BC₄²⁸⁺ as a centred tetrahedron: a lower bound from the local energy, built term by term

An electron moves around these fixed nuclei, with positions (x, y, z) in bohr:
  1: charge 5 at (0, 0, 0)
  2: charge 6 at (0.163, 0, 0.115)
  3: charge 6 at (0, 0.163, −0.115)
  4: charge 6 at (0, −0.163, −0.115)
  5: charge 6 at (−0.163, 0, 0.115)
E is the ground-state energy. In atomic units, without the constant repulsion between the nuclei, H = −∇²/2 + V, where V is the sum over the nuclei of −(charge)/(distance from the nucleus). Write Δ for ∇².
A variational calculation with many Gaussians gives E ≈ −120.4 (computed). The task is to prove a lower bound without a basis set.

Terms that are alike share a coefficient, and are written as sums:
  Σ is over all the nuclei
  Σ_A is over nucleus 1
  Σ_B is over nuclei 2, 3, 4 and 5
  Σ_K is over the pairs (1, 2), (1, 3), (1, 4) and (1, 5), 0.20 apart
Inside a sum, a is the electron's distance from the first nucleus and b from the second. So |∇a| = 1 and Δa = 2/a, and c = ∇a·∇b is the cosine of the angle between the directions to the two nuclei. Also r² = x² + y² + z².

The local energy of φ = exp(−S) is
  W = Hφ/φ = V + ΔS/2 − |∇S|²/2.
For any state ψ, integration by parts gives ⟨ψ|H − W|ψ⟩ = ∫|∇ψ − ψ∇φ/φ|²/2 ≥ 0, so E ≥ inf W (Barta's inequality). Here S must be finite inside the region. It may have cusps, but no kink across a surface, which would add a delta function to W. W is concave in the coefficients of S, so optimizing them is a convex problem with one constraint for each configuration, and only a few constraints are active. Adding a multiple of f to S changes W at the rate Δf/2 − ∇S·∇f. It can raise the best bound by at most its coefficient times the sum of these rates, weighted by the active constraints' Lagrange multipliers. Limits are for ε → 0⁺. Where W diverges, the constraint is that its leading coefficient is not negative, and the rates are those of that coefficient. The rates use the printed coefficients. Multipliers and optimized values are only computed. The multipliers add up to 1, apart from those where W diverges, and negligible ones are left out. “Proved” means that W ≥ the bound was verified for all configurations by interval arithmetic on boxes, with 1/r as a coordinate far away, and with each pole bounded through its coefficient. Proved bounds are rounded down, and the gaps and their percentages come from the bounds and E as printed.

Start with S = α Σ_A(a) + β Σ_B(a), a product of orbitals on all the nuclei. W's poles at the nuclei must not be negative, so α ≥ 5 and β ≥ 6. But far away all the ∇a are parallel, so |∇S|² tends to at least 841, and the best bound is only −841/2. S needs each cusp only near its own nucleus.

Each new term comes from a scan of simple ones, with additive constants sized from the variational calculation. Every candidate in turn is added, with all the coefficients roughly optimized, and one is picked by how close its bound comes to the computed E, with a penalty for a long formula. The other candidates shown are sampled afterwards, favouring those that gain, but leaving out any that beat it or nearly tie. Pairs of the candidates shown are tried too, though some may be skipped. A pair is kept only if it looks clearly better than those tried that include the term picked and have no tiny coefficient. The search also tries dropping a term that it added earlier. These tries are reported only when they are adopted.

Round 1. About 100 candidates are tried for a term γf, including these:
  f = Σ_K(1/(a² + b²)), Δf = Σ_K(−12/(a² + b²)² + 8a²/(a² + b²)³ + 8b²/(a² + b²)³ + 16abc/(a² + b²)³).
  f = Σ_K(a/(a + b)), Δf = Σ_K(2/(a(a + b)) − 2(2 + c)/(a + b)² − 2a/(b(a + b)²) + 4a(1 + c)/(a + b)³).
  f = Σ_B(1/(0.005 + a²)), Δf = Σ_B(8a²/(0.005 + a²)³ − 6/(0.005 + a²)²).
  f = Σ_B(√(0.05 + a²)), Δf = Σ_B(3/√(0.05 + a²) − a²/((0.05 + a²)√(0.05 + a²))).
  f = Σ_K((a − b)²), Δf = Σ_K(12 − 4a/b − 4b/a − 4c).
  f = ln(5 Σ_A(exp(−6a)) + Σ_B(exp(−6a))).
With all the coefficients optimized again:
  f | best γ | bound
  Σ_K(1/(a² + b²)) | no gain (meaning under about 1% of what is left to gain)
  Σ_K(a/(a + b)) | no gain
  Σ_B(1/(0.005 + a²)) | no gain
  Σ_B(√(0.05 + a²)) | −9.8 | −136.5
  Σ_K((a − b)²) | −6.2 | −130.2
  ln(5 Σ_A(exp(−6a)) + Σ_B(exp(−6a))) | −2.6 | −121.6
Keep ln(5 Σ_A(exp(−6a)) + Σ_B(exp(−6a))), so that S = α Σ_A(a) + β Σ_B(a) + γ ln(5 Σ_A(exp(−6a)) + Σ_B(exp(−6a))).
With γ = −2.55, β = 1.35 and α = −7.21, E ≥ −121.59 is proved, which leaves a gap of 1.2 to the computed E.
At the optimum, the active constraints are:
  (1) (0, 0.08, 0.05), 0.094 from nucleus 1: multiplier 0.59
  (2) (0.06, 0.18, −0.17), 0.083 from nucleus 3: multiplier 0.36
  (3) (0.08, 0, 0.06), 0.10 from nuclei 1 and 2: multiplier 0.05

Round 2. About 55 candidates are tried for a term δf, including these:
  f = ln(0.5 Σ_A(exp(−8a)) + Σ_B(exp(−8a))).
  f = ln(Σ(1/(0.1 + a²))), for which, with m for the sum, ∇m = Σ((−2a/(0.1 + a²)²)∇a), Δm = Σ(8a²/(0.1 + a²)³ − 6/(0.1 + a²)²) and Δf = Δm/m − |∇m|²/m².
  f = Σ_A(ln(0.05 + a)), Δf = Σ_A(2/(a(0.05 + a)) − 1/(0.05 + a)²).
  f = Σ_B(1/(0.005 + a²)).
With all the coefficients optimized again:
  f | rates at (1), (2), (3) | weighted sum | best δ | bound
  ln(0.5 Σ_A(exp(−8a)) + Σ_B(exp(−8a))) | −1.1, 13, −29 | 2.6 | 0.017 | −121.56
  ln(Σ(1/(0.1 + a²))) | −8.44, 11.5, −12.5 | −1.5 | −0.41 | −121.19
  Σ_A(ln(0.05 + a)) | 1.8, −29, 16 | −8.6 | −0.014 | −121.49
  Σ_B(1/(0.005 + a²)) | 2200, 8700, −4000 | 4200 | 0.00011 | −121.27
Keep ln(Σ(1/(0.1 + a²))), so that S = α Σ_A(a) + β Σ_B(a) + γ ln(5 Σ_A(exp(−6a)) + Σ_B(exp(−6a))) + δ ln(Σ(1/(0.1 + a²))).
With δ = −0.4, γ = −2.64, β = 1.13 and α = −7.755, E ≥ −121.2 is proved, which leaves a gap of 0.80.
At the optimum, the active constraints are:
  (1) (0.09, 0, 0.06), 0.091 from nucleus 2: multiplier 0.54
  (2) (0.09, 0.17, −0.19), 0.12 from nucleus 3: multiplier 0.46
  (3) (ε, 0, 0), on nucleus 1: εW → α − 4.83γ − 5 (to three digits), multiplier 0.76

Round 3. About 45 candidates are tried for a term ηf, including these:
  f = ln(0.5 Σ_A(exp(−8a)) + Σ_B(exp(−8a))).
  f = Σ_K(ln(a² + b²)), Δf = Σ_K(12/(a² + b²) − 4a²/(a² + b²)² − 4b²/(a² + b²)² − 8abc/(a² + b²)²).
  f = Σ_B(1/(0.02 + a²)), Δf = Σ_B(8a²/(0.02 + a²)³ − 6/(0.02 + a²)²).
  f = Σ_B(√(0.05 + a²)).
With all the coefficients optimized again:
  f | rates at (1), (2), (3) | weighted sum | best η | bound
  ln(0.5 Σ_A(exp(−8a)) + Σ_B(exp(−8a))) | −33, 35, −3.1 | −4.1 | −0.074 | −120.95
  Σ_K(ln(a² + b²)) | 320, −220, 0 | 72 | 0.0022 | −121.08
  Σ_B(1/(0.02 + a²)) | −2600, 1800, 0 | −580 | −0.00038 | −121.01
  Σ_B(√(0.05 + a²)) | 11.9, −16.2, 0 | −1.0 | −0.18 | −121.10
Keep ln(0.5 Σ_A(exp(−8a)) + Σ_B(exp(−8a))), so that S = α Σ_A(a) + β Σ_B(a) + γ ln(5 Σ_A(exp(−6a)) + Σ_B(exp(−6a))) + δ ln(Σ(1/(0.1 + a²))) + η ln(0.5 Σ_A(exp(−8a)) + Σ_B(exp(−8a))).
With η = −0.07, δ = −0.48, γ = −2.35, β = 1.03 and α = −6.567, E ≥ −120.97 is proved, which leaves a gap of 0.57.
The search went further, but those steps are left out, as each gained little or was not proved.

In all, S = −6.567 Σ_A(a) + 1.03 Σ_B(a) − 2.35 ln(5 Σ_A(exp(−6a)) + Σ_B(exp(−6a))) − 0.48 ln(Σ(1/(0.1 + a²))) − 0.07 ln(0.5 Σ_A(exp(−8a)) + Σ_B(exp(−8a)))
gives E ≥ −120.97. The gap is 0.47% of the binding energy, −E.